A sum of squares for a Heisenberg magnet on a graph of six sites and six bonds

Site i has spin sᵢ and spin vector Sᵢ (ħ = 1). Enclose the lowest eigenvalue E₀ of
  (a) H = S₁·S₂ + 2S₂·S₃ + 3S₂·S₄ + 2S₃·S₅ + 2S₄·S₅ + S₄·S₆, with all spins 1/2
  (b) H = S₁·S₂ + S₂·S₃ + 2S₂·S₄ + S₃·S₅ + S₄·S₅ + 2S₄·S₆, with all spins 1/2

Bounds are rounded outwards (lower ones down, upper ones up). Percentages come from the rounded numbers as printed.

(a) The aim is to write the energy as a constant plus squares A†A, whose means cannot be negative. Write [i j] for 4Sᵢ·Sⱼ. For spins ½, [i j]² = 3 − 2[i j] and [i j][j k] + [j k][i j] = 2[i k]. H is unchanged by the site permutation (1 6)(2 4)(3 5). Average the ground state over the group that this generates, and write ≃ between operators that then have equal means. Let K = 4H ≃ 2[1 2] + 4[2 3] + 3[2 4] + 2[3 5], and take
  A₁ = 8 + [1 2] + 2[2 3] + 2[2 4]
    A₁² = 91 + 14[1 2] + 24[2 3] + 24[2 4] + 4[1 3] + 4[1 4] + 8[3 4] ≃ 91 + 14[1 2] + 24[2 3] + 24[2 4] + 4[1 3] + 4[1 4] + 8[2 5]
  A₂ = 7 + [2 3] − [3 4] + 2[3 5]
    A₂² = 67 + 12[2 3] − 16[3 4] + 20[3 5] − 2[2 4] + 4[2 5] − 4[4 5] ≃ 67 + 8[2 3] − 12[2 5] + 20[3 5] − 2[2 4]
Let W = 6A₁² + 4A₂², and compare it with the energy term by term:
operator | coefficient in W | in 45K
[1 2] | 6·14 = 84 | 90
[2 3] | 6·24 + 4·8 = 176 | 180
[2 4] | 6·24 + 4·(−2) = 136 | 135
[3 5] | 4·20 = 80 | 90
[1 3] | 6·4 = 24 | 0
[1 4] | 6·4 = 24 | 0
[2 5] | 6·8 + 4·(−12) = 0 | 0
1 | 6·91 + 4·67 = 814 | 0
So 45K ≃ W − 814 + 6[1 2] + 4[2 3] − [2 4] + 10[3 5] − 24[1 3] − 24[1 4]. As ⟨W⟩ ≥ 0 and each bracket is −3 or 1, 4E₀ ≥ (−814 − 18 − 12 − 1 − 30 − 24 − 24)/45 = −923/45 ≥ −20.5112.

For an upper bound, take −3a + 5b + 4c + 2d, where a = (1,2)(3,5)(4,6), b = (1,6)(2,4)(3,5), c = (1,6)(2,3)(4,5), d = (1,3)(2,4)(5,6) are products of singlets (↑↓ − ↓↑)/√2. Between two of them, Sᵢ·Sⱼ is −3/4 or 3/4 times the overlap if their bonds link i to j in an odd or even number of steps, and otherwise 0. So
  ⟨a|H|a⟩ = (3/4)(−1 − 2 − 1) = −3
  ⟨a|b⟩ = −1/2, ⟨a|H|b⟩ = (−3/8)(−1 − 3 − 2 − 1) = 21/8
  ⟨a|c⟩ = −1/4, ⟨a|H|c⟩ = (−3/16)(−1 − 2 − 3 − 2 − 2 − 1) = 33/16
  ⟨a|d⟩ = 1/4, ⟨a|H|d⟩ = (3/16)(−1 + 2 − 3 − 2 + 2 − 1) = −9/16
  ⟨b|H|b⟩ = (3/4)(−3 − 2) = −15/4
  ⟨b|c⟩ = 1/2, ⟨b|H|c⟩ = (3/8)(−2 − 3 − 2 − 2) = −27/8
  ⟨b|d⟩ = −1/2, ⟨b|H|d⟩ = (−3/8)(−3 − 2) = 15/8
  ⟨c|H|c⟩ = (3/4)(−2 − 2) = −3
  ⟨c|d⟩ = −1/4, ⟨c|H|d⟩ = (−3/16)(1 − 2 − 3 − 2 − 2 + 1) = 21/16
  ⟨d|H|d⟩ = (3/4)(−3) = −9/4
and ⟨H⟩ = [9·(−3) − 30·(21/8) − 24·(33/16) − 12·(−9/16) + 25·(−15/4) + 40·(−27/8) + 20·(15/8) + 16·(−3) + 16·(21/16) + 4·(−9/4)]/[9 − 30·(−1/2) − 24·(−1/4) − 12·(1/4) + 25 + 40·(1/2) + 20·(−1/2) + 16 + 16·(−1/4) + 4] = −501/104 ≤ −4.8173.

Hence −5.1278 ≤ E₀ ≤ −4.8173, a gap of 6.4% of the trial energy's depth below the spectrum's mean (at 0). Numerically (uncertified) E₀ ≈ −4.8220, so the lower bound has 98% of the slack.

(b) Let K = 4H = [1 2] + [2 3] + 2[2 4] + [3 5] + [4 5] + 2[4 6], and take
  A₁ = 7 + [2 4] + [4 5] + 2[4 6]
    A₁² = 67 + 12[2 4] + 12[4 5] + 20[4 6] + 2[2 5] + 4[2 6] + 4[5 6]
  A₂ = 3[1 2] + 3[2 4] + [2 5] − 3[3 5]
    A₂² = 84 − 18[1 2] + 18[1 4] + 6[1 5] − 18[1 2][3 5] − 18[2 4] + 6[4 5] − 18[2 4][3 5] − 2[2 5] − 6[2 3] − 18[3 5]
  A₃ = 8 + [1 2] + [2 3] + [2 4] + [3 5]
    A₃² = 76 + 14[1 2] + 14[2 3] + 14[2 4] + 14[3 5] + 2[1 3] + 2[1 4] + 2[1 2][3 5] + 2[3 4] + 2[2 5] + 2[2 4][3 5]
  A₄ = [1 5] + 2[2 5] + [4 5]
    A₄² = 18 − 2[1 5] + 4[1 2] + 2[1 4] − 8[2 5] + 4[2 4] − 2[4 5]
Let W = 10A₁² + A₂² + 9A₃² + 3A₄²:
operator | in W | in 120K
[1 2] | −18 + 9·14 + 3·4 = 120 | 120
[2 3] | −6 + 9·14 = 120 | 120
[2 4] | 10·12 − 18 + 9·14 + 3·4 = 240 | 240
[3 5] | −18 + 9·14 = 108 | 120
[4 5] | 10·12 + 6 + 3·(−2) = 120 | 120
[4 6] | 10·20 = 200 | 240
[2 5] | 10·2 − 2 + 9·2 + 3·(−8) = 12 | 0
[2 6] | 10·4 = 40 | 0
[5 6] | 10·4 = 40 | 0
[1 4] | 18 + 9·2 + 3·2 = 42 | 0
[1 5] | 6 + 3·(−2) = 0 | 0
[1 2][3 5] | −18 + 9·2 = 0 | 0
[2 4][3 5] | −18 + 9·2 = 0 | 0
[1 3] | 9·2 = 18 | 0
[3 4] | 9·2 = 18 | 0
1 | 10·67 + 84 + 9·76 + 3·18 = 1492 | 0
So 120K = W − 1492 + 12[3 5] + 40[4 6] − 12[2 5] − 40[2 6] − 40[5 6] − 42[1 4] − 18[1 3] − 18[3 4]. Thus 4E₀ ≥ (−1492 − 36 − 120 − 12 − 40 − 40 − 42 − 18 − 18)/120 = −15.15.

For an upper bound, take −3a + 4b − 4c + 2d, where a = (1,5)(2,3)(4,6), b = (1,2)(3,5)(4,6), c = (1,6)(2,4)(3,5), d = (1,2)(3,6)(4,5). So
  ⟨a|H|a⟩ = (3/4)(−1 − 2) = −9/4
  ⟨a|b⟩ = −1/2, ⟨a|H|b⟩ = (−3/8)(−1 − 1 − 1 − 2) = 15/8
  ⟨a|c⟩ = 1/4, ⟨a|H|c⟩ = (3/16)(−1 − 1 − 2 − 1 − 1 − 2) = −3/2
  ⟨a|d⟩ = −1/4, ⟨a|H|d⟩ = (−3/16)(−1 − 1 − 2 − 1 − 1 − 2) = 3/2
  ⟨b|H|b⟩ = (3/4)(−1 − 1 − 2) = −3
  ⟨b|c⟩ = −1/2, ⟨b|H|c⟩ = (−3/8)(−1 − 2 − 1 − 2) = 9/4
  ⟨b|d⟩ = 1/2, ⟨b|H|d⟩ = (3/8)(−1 − 1 − 1 − 2) = −15/8
  ⟨c|H|c⟩ = (3/4)(−2 − 1) = −9/4
  ⟨c|d⟩ = −1/4, ⟨c|H|d⟩ = (−3/16)(−1 − 1 − 2 − 1 − 1 − 2) = 3/2
  ⟨d|H|d⟩ = (3/4)(−1 − 1) = −3/2
and ⟨H⟩ = [9·(−9/4) − 24·(15/8) + 24·(−3/2) − 12·(3/2) + 16·(−3) − 32·(9/4) + 16·(−15/8) + 16·(−9/4) − 16·(3/2) + 4·(−3/2)]/[9 − 24·(−1/2) + 24·(1/4) − 12·(−1/4) + 16 − 32·(−1/2) + 16·(1/2) + 16 − 16·(−1/4) + 4] = −1341/376 ≤ −3.5664.

Hence −3.7875 ≤ E₀ ≤ −3.5664, a gap of 6.2% of the trial energy's depth below the spectrum's mean (at 0). Numerically E₀ ≈ −3.5700, so the lower bound has 98% of the slack.